A particle in a floor plan of 15 rectangles

· · A · · · ·
· B C · D E F
G H I J K L M
N · O · · · ·

The columns are 4, 3, 2, 3, 2, 2 and 2 wide, and the rows, from the top, 3, 2, 4 and 4 high. Bound the lowest eigenvalue λ of the continuum −∇² in the lettered region, with ψ = 0 on its walls. How much does λ rise when one rectangle is removed?

Bounds, including those on each rise, are rounded outwards (lower ones down, upper ones up). Gaps and rises come from the printed bounds.

Enlarging the region lowers λ, so the enclosing 18×13 box gives λ ≥ π²(1/324 + 1/169) ≥ 0.08886. Rounding it into a disc of the same area 124 also lowers it (Faber–Krahn), so λ ≥ 2.4048²π/124 ≥ 0.1465. Along a wall-to-wall chord of length ℓ, the kinetic energy is at least π²/ℓ² per unit probability. Summed over the axis-parallel chords through a point, 1/ℓ² is 1/324 + 1/169 = 493/54756 in I; 1/324 + 1/64 = 97/5184 in G; 1/324 + 1/36 = 5/162 in H, K, L and M; 1/169 + 1/25 = 194/4225 in C; 1/36 + 1/36 = 1/18 in D, E and F; 1/324 + 1/16 = 85/1296 in J; and no less in A, B, N and O. So λ ≥ 493π²/54756 ≥ 0.08886.

The inscribed 6×6 rectangle DEFKLM gives λ ≤ π²/18 ≤ 0.5484. A better trial state mixes the normalized ground states of three rectangles, each extended by zero: u₁ on DEFKLM (6×6, level 0.5484), u₂ on GHIJKLM (18×4, level 0.6474) and u₃ on BCHI (5×6, level 0.6690). Where they overlap, (∫uᵢuⱼ, ∫∇uᵢ·∇uⱼ) is (0.290, 0.0884) for u₁u₂; (0.483, 0.148) for u₂u₃. These are rounded to the safe side, and ψ = 5u₁ + 4u₂ + 2u₃ has ∫ψ² ≥ 64.328 and ∫|∇ψ|² ≤ 32.6484, so λ ≤ 0.5076.

Hersch's method gives each shared edge its own number p, and adds p∫ψ² over that edge to the energy on one side and −p∫ψ² on the other, which changes nothing in total. Each rectangle then separates into intervals with these Robin coefficients at their ends (∞ at walls), and λ is at least the lowest rectangle's level. The table gives each interval's two coefficients and its ground state, with rounded constants and coordinates measured within the rectangle, and adds up the exact levels, each rounded down.

rectangle | x ends: ground state | y ends: ground state | level ≥
A | (∞, ∞): sin(πx/2) | (−1.44, ∞): sinh(1.44(3−y)) | 2.467 − 2.073 = 0.394
B | (∞, 0.13): sin(0.595x) | (−0.48, ∞): sin(0.173(2−y)) | 0.354 + 0.029 = 0.383
C | (−0.13, ∞): sin(0.693(2−x)) | (−0.45, 1.44): sinh(0.305(2−y) + 0.22) | 0.479 − 0.094 = 0.385
D | (∞, 0.06): sin(0.822x) | (−0.68, ∞): sinh(0.539(2−y)) | 0.675 − 0.291 = 0.384
E | (−0.06, 0.42): cos(0.352x + 0.17) | (−0.31, ∞): sin(0.514(2−y)) | 0.124 + 0.264 = 0.388
F | (−0.42, ∞): sin(0.341(2−x)) | (−0.3, ∞): sin(0.526(2−y)) | 0.116 + 0.277 = 0.393
G | (∞, −0.17): sin(0.237x) | (0.5, ∞): sin(0.572(4−y)) | 0.056 + 0.327 = 0.383
H | (0.17, 0.04): cos(0.251x − 0.60) | (∞, 0.48): sin(0.568y) | 0.063 + 0.322 = 0.385
I | (−0.04, 0.43): cos(0.374x + 0.11) | (1.44, 0.45): sin(0.495y + 0.33) | 0.139 + 0.244 = 0.383
J | (−0.43, 0.03): cosh(0.476(3−x) + 0.063) | (∞, ∞): sin(πy/4) | −0.227 + 0.616 = 0.389
K | (−0.03, 0.08): cos(0.148x + 0.20) | (∞, 0.68): sin(0.604y) | 0.021 + 0.364 = 0.385
L | (−0.08, 0.42): cos(0.333x + 0.24) | (∞, 0.31): sin(0.526y) | 0.110 + 0.276 = 0.386
M | (−0.42, ∞): sin(0.341(2−x)) | (∞, 0.3): sin(0.523y) | 0.116 + 0.273 = 0.389
N | (∞, ∞): sin(πx/4) | (∞, −0.5): sinh(0.479y) | 0.616 − 0.230 = 0.386
O | (∞, ∞): sin(πx/2) | (∞, −1.44): sinh(1.44y) | 2.467 − 2.074 = 0.393

Hence λ ≥ 0.383, set by B, G and I. Subdividing tightens this. Each row below uses the optimal p on its grid for the lower bound, and Rayleigh–Ritz with piecewise biquadratic functions for the upper one. Graded parts grow as 1:3:5:… from both ends.

parts per side | numbers p | functions | lower | upper | gap/upper | time
1 | 17 | 35 | 0.385 | 0.451 | 15% | 10 ms
2 equal | 94 | 189 | 0.406 | 0.444 | 8.6% | 30 ms
4 equal | 428 | 857 | 0.421 | 0.440 | 4.3% | 50 ms
8 equal | 1816 | 3633 | 0.4302 | 0.4382 | 1.8% | 0.2 s
8 graded | 1816 | 3633 | 0.4336 | 0.4375 | 0.89% | 0.2 s
16 graded | 7472 | 14945 | 0.4362 | 0.4374 | 0.27% | 1.1 s

The certificate's 0.383 closes 81% of the gap between Faber–Krahn's 0.1465 and the upper bound 0.4374.

Removing a rectangle can only raise λ. The same method encloses the new level, here for seven of the rectangles, favouring the well-occupied ones, beside the (uncertified) probability that each held before. Rises are measured from [0.4362, 0.4374].

removed | probability | lower | upper | rise
E | 1.0% | 0.4399 | 0.4420 | 0.57% to 1.4%
G, which cuts off N | 9.3% | 0.4649 | 0.4659 | 6.2% to 6.9%
H, which cuts off GN | 36% | 0.4742 | 0.4750 | 8.4% to 8.9%
I, which cuts off O and ABCGHN | 23% | 0.4793 | 0.4800 | 9.5% to 11%
J, which cuts off DEFKLM | 9.4% | 0.4985 | 0.5007 | 13% to 15%
L | 4.7% | 0.4411 | 0.4432 | 0.84% to 1.7%
N | 1.1% | 0.4446 | 0.4462 | 1.6% to 2.3%